⁵³Fe in the d3/2–f7/2 shell model with a quadrupole force, spin 5/2

⁵³Fe is modelled as ten protons and eleven neutrons outside an inert ³²S core, in the finite basis of the orbits 0d3/2 and 0f7/2 at ε = 0 and 2.9 MeV. They interact only through the force −0.15 MeV·(r₁r₂/b²)² P₂(cos θ₁₂) between distinct nucleons, for oscillator orbitals of length b. Bound E, the lowest of the 14 levels with spin I = 5/2 and either parity.

After allowing for any numerical error, bounds are rounded outwards (lower ones down, upper ones up). Gaps come from the printed numbers.

Diagonal elements of the interaction V, in MeV:
d3/2–d3/2, J = 0…3: −0.367, −0.073, 0.221, −0.073
d3/2–f7/2, J = 2…5: −0.338, 0.113, 0.292, −0.158 (T = 0) and −0.338, 0.113, 0.292, −0.158 (T = 1)
f7/2–f7/2, J = 0…7: −0.723, −0.585, −0.338, −0.034, 0.241, 0.379, 0.241, −0.338
Between J = 0 pairs in d3/2, f7/2, V ≈ [−0.367, 0; 0, −0.723].

Average over all determinants of protons (d3/2)⁴ (f7/2)⁶, neutrons (d3/2)⁴ (f7/2)⁷. Pair counts times means of the unrounded V, isospin 0 then 1, are 10·(−0.0735) + 18·0.1225 for d3/2–d3/2 and 23.625·(−0.0804) + 54.375·0.1033 for f7/2–f7/2, with a mean of 0 for the other 104 pairs. With Σε = 37.7, this centroid, taken without regard to spin, is 42.89.

H is the sum over 210 pairs of V + (ε₁ + ε₂)/20, whose lowest eigenvalues, with their (J, T), are at least −0.434 (0⁺, 1), −0.368 (0⁺, 1), −0.296 (1⁺, 0), −0.193 (2⁻, 0) and −0.193 (2⁻, 1). So E ≥ 210·(−0.434) ≥ −91.14. By Sasaki's bound one pair state holds at most (21 − 1)/2 = 10 pairs, so filling the multiplets gives E ≥ 30·(−0.434) + 30·(−0.368) + 30·(−0.296) + 50·(−0.193) + 70·(−0.193) ≥ −56.10.

Minimizing ⟨H⟩ over two-body density matrices that obey necessary conditions gives a lower bound. Coupled to good angular momentum, the matrix has 24 entries, with ⟨I²⟩ = 35/4 (which fixes the spin only on average) and ⟨T²⟩ ≥ 3/4. D, Q and G require ⟨O†O⟩ ≥ 0 for O = aa, a†a† and a†a, and T1 and T2 require ⟨O†O + OO†⟩ ≥ 0 for a†a†a† and a†a†a, in blocks labelled by the rank, parity and isospin of O. Where a row's optimum clearly violates a block not yet imposed, one is named.
conditions | blocks, largest size | E ≥ | gap | violated eigenvalue | time
D | 16, 2 | −62.67 | 21012% | G(1⁺, 0): −39 | 9 ms
DQ | 32, 2 | 41.00 | 278% | G(7⁺, 0): −0.062 | 10 ms
DG | 40, 2 | 39.01 | 676% | Q(5⁺, 0): −0.19 | 20 ms
DQG | 56, 2 | 41.11 | 256% | T2(3/2⁻, 1/2): −0.029 | 20 ms
+T1 | 89, 7 | 41.11 | 256% | T2(3/2⁻, 1/2): −0.029 | 50 ms
+T2 | 128, 20 | 41.15 | 248% | – | 0.2 s
From above, diagonalization in the better parity sector (37 states, 60 ms) gives 42.39. So 41.15 ≤ E ≤ 42.39 MeV, with the lower bound from the +T2 row, whose own certificate isn't printed. Gaps to that upper bound are shares of 0.50 MeV, the trial state's gain below the centroid.

In the trial state, the DQG certificate's squares make up its gap of 1.28 MeV (Q 78%, G 22%). Of its 24 G blocks, this matters most. Listed, from unrounded values, are the lowest eigenvalue at the DQ optimum, the MeV lost if the block is dropped, and its squares' value in the trial state.
block | eigenvalue | loss | value
(3⁺, 0) | −0.04 | 0.045 | 0.28

The orbits' occupations (uncertified), and the number of pairs in the fullest J = 0 isotriplet:
optimum | d3/2 | f7/2 | pairs
DQ | 8.00 | 13.00 | 3.88
DQG | 8.00 | 13.00 | 3.24
+T1 | 8.00 | 13.00 | 3.24
+T2 | 8.00 | 13.00 | 3.32
diagonalization | 8.00 | 13.00 | 3.00

With ⟨H⟩ ≤ 42.39 added, the last rung proves that the lowest state has, on average, 7.65 to 8.00 nucleons in d3/2 and 12.99 to 13.35 in f7/2.